One biased qubit and three modes with tilted, anisotropic and transverse coupling

With Pauli matrices X, Y, Z and untruncated oscillators a, b and c, in units of a's quantum,
H = 0.5X + 0.25Z + a†a + 1.5b†b + 1.5c†c + (0.5X + 0.25Z)(a + a†) + [(0.8X + 0.4iY)b† + h.c.] + 0.6X(c + c†).
Bound the ground energy E from below, by sums of squares and by constraints on the ground state's moments.

Bounds are rounded outwards (lower ones down, upper ones up). Gaps and percentages come from the printed numbers, unless stated otherwise.

H is real. A Ritz state with up to 10 quanta gives E ≤ −1.55533837, which is S ≈ 0.996 below the uncoupled level at −0.559. Dropping the squares A†A with A = 0.5X + 0.25Z + a, 1.5A†A with A = (8/15)X + (4/15)iY + b and 1.5A†A with A = 0.4X + c leaves −1303/1200 + 0.5X + (203/300)Z, so E ≥ −1.9272, a gap of 0.37 S.

Any other squares A†A may be dropped too, if what remains acts on the qubit alone. Letting A combine a, a†, b, b†, c, c† and qubit operators of the same symmetry gives −1.6508, closing 74% of that gap. Further terms in A, the best pair first, with the runners-up in brackets:
Zb and Zb†: −1.5920, 90% closed (in their place, the pair with Za would reach about −1.6100 and that with iYb −1.6116).
iYb and iYb†: −1.5782, 94% closed (in their place, the pair with Xa would reach about −1.5792 and that with iYa −1.5807).
iYa and iYa†: −1.5721, 95% closed (in their place, the pair with Za would reach about −1.5731 and that with Xa −1.5732).
Za and Za†: −1.5641, 98% closed (in their place, the pair with Xa would reach about −1.5687 and that with Zc −1.5707).
Xa and Xa†: −1.5630, 98% closed (in their place, the pair with Zc would reach about −1.5633 and that with Xc −1.5637).

Pruned and rounded, such a certificate is H = R + Σ Qᵢⱼvᵢ†vⱼ, with Q positive semidefinite and given by its lower triangle:
v = (X, iY, Z, b, b†, c, iYa, iYb, iYb†, Zb, Zb†),
Q = [0.59; −0.177, 0.32; −0.435, 0.205, 0.587; 0.258, 0.088, −0.264, 0.535; 0.093, −0.107, −0.104, 0.025, 0.043; 0.6, 0, 0, 0, 0, 1.5; −0.25, 0, 0.5, 0, 0, 0, 1; −0.288, −0.127, 0.295, −0.636, −0.02, 0, 0, 0.765; −0.08, 0.093, 0.089, −0.02, −0.036, 0, 0, 0.016, 0.032; 0.089, −0.066, −0.095, 0.052, 0.033, 0, 0, −0.045, −0.028, 0.06; −0.116, 0.131, 0.129, −0.033, −0.052, 0, 0, 0.028, 0.045, −0.041, 0.065].
Expanding reproduces H's terms with oscillators, for example:
Xa: 0.5
Za: 0.25
Xb: 0.258 + 0.093 − 0.066 + 0.131 + 0.295 + 0.089 = 0.8
iYb: −0.089 − 0.116 − 0.088 − 0.107 = −0.4
Xc: 0.6
a†a: 1
b†b: 0.535 + 0.043 + 0.765 + 0.032 + 0.06 + 0.065 = 1.5
c†c: 1.5
b: −0.127 + 0.093 − 0.095 + 0.129 = 0
Zb: 0.288 + 0.08 − 0.264 − 0.104 = 0
What remains is R = −1.637, so E ≥ −1.637. This short version closes 78% of the first gap.

Allowing every A that is linear in the oscillators is the same as minimizing ⟨H⟩ over moments of degree 2 with all ⟨A†A⟩ ≥ 0, and gives −1.5569. An eigenstate also has ⟨[H, O]⟩ = 0, which that optimum violates. Of the most violated cases, these four gain most, with shares from unrounded bounds:
[H, Zb] = −0.4X − 0.8iY − iYb − 1.5Zb − i(Yab + Ya†b) + 0.8(Xb² − Xb†b) − 1.6i(Yb² + Yb†b) − 1.2i(Ybc + Yc†b) has the mean 0.025. Imposed alone, it closes 5.4% of what is left.
[H, Za] = −0.25 − 0.5iY − iYa − Za − i(Ya² + Ya†a) + 0.8(Xab − Xb†a) − 1.6i(Yab + Yb†a) − 1.2i(Yac + Yc†a) has the mean 0.018. Imposed alone, it closes 3.2% of what is left.
[H, Zc] = −0.6iY − iYc − 1.5Zc − i(Yac + Ya†c) + 0.8(Xbc − Xb†c) − 1.6i(Ybc + Yb†c) − 1.2i(Yc² + Yc†c) has the mean 0.018. Imposed alone, it closes 3.0% of what is left.
[H, iYb] = 0.4 − 0.8Z + 0.5Xb − 1.5iYb − Zb + 0.5(Xab + Xa†b) − Zab − Za†b − 1.6(Zb² + Zb†b) − 1.2(Zbc + Zc†b) has the mean 0.025. Imposed alone, it closes 2.9% of what is left.
A ground state has ⟨O†[H, O]⟩ ≥ 0 as well, since O cannot lower its energy. The cases that limit the fourth moments are
O = a²: ⟨Xa†²a + 0.5Za†²a + 2a†²a²⟩ ≤ 0.
O = ab: ⟨0.8Xa†b†a + 0.4iYa†b†a + 0.5Xa†b†b + 0.25Za†b†b + 2.5a†b†ab⟩ ≤ 0.
O = ac: ⟨0.6Xa†c†a + 0.5Xa†c†c + 0.25Za†c†c + 2.5a†c†ac⟩ ≤ 0.
O = b²: ⟨1.6Xb†²b + 0.8iYb†²b + 3b†²b²⟩ ≤ 0.
O = bc: ⟨0.6Xb†c†b + 0.8Xb†c†c + 0.4iYb†c†c + 3b†c†bc⟩ ≤ 0.
O = c²: ⟨1.2Xc†²c + 3c†²c²⟩ ≤ 0.

In the table O runs over the products whose commutator fits the degree, and ⟨Oᵢ†[H, Oⱼ]⟩ is a positive matrix.
constraints | moments | lower bound | gap/S | time
degree 2: squares | 59 | −1.5569 | 0.0016 | 10 ms
and [H, O] | 59 | −1.55618 | 8.5e-4 | 20 ms
and O†[H, O] | 59 | −1.55618 | 8.5e-4 | 30 ms
degree 4: squares alone | 429 | −1.5569 | 0.0016 | 0.3 s
and O†[H, O] for O = a², ab, ac, b², bc, c² | 429 | −1.55550 | 1.6e-4 | 0.3 s
and [H, O] | 429 | −1.555404 | 6.6e-5 | 0.4 s
and O†[H, O] | 429 | −1.55533839 | 2.0e-8 | 0.9 s
Squares of degree 4 alone gain nothing, as their quartic terms cannot cancel. The solver's residuals are bounded with the ground state's ‖aᵏψ‖ ≤ 0.75ᵏ, ‖bᵏψ‖ ≤ 0.8ᵏ and ‖cᵏψ‖ ≤ 0.4ᵏ, which follow from taking those powers for O. Maximizing ⟨H⟩ under the last row's constraints gives E ≤ −1.5553381 with no trial state.

With ⟨H⟩ held below the Ritz bound, the sixth row encloses these moments of the equal mixture of ground states:
moment | first row's optimum (uncertified) | proved
⟨X⟩ | −0.885 | [−0.8920, −0.8916]
⟨Z⟩ | −0.312 | [−0.3111, −0.3108]
⟨Xa⟩ | −0.481 | [−0.4819, −0.4816]
⟨Za⟩ | −0.168 | [−0.1688, −0.1686]
⟨Xb⟩ | −0.500 | [−0.4987, −0.4985]
⟨iYb⟩ | 0.135 | [0.1334, 0.1336]
⟨Xc⟩ | −0.353 | [−0.3522, −0.3521]
⟨a²⟩ | 0.283 | [0.2829, 0.2831]
⟨a†a⟩ | 0.275 | [0.2769, 0.2772]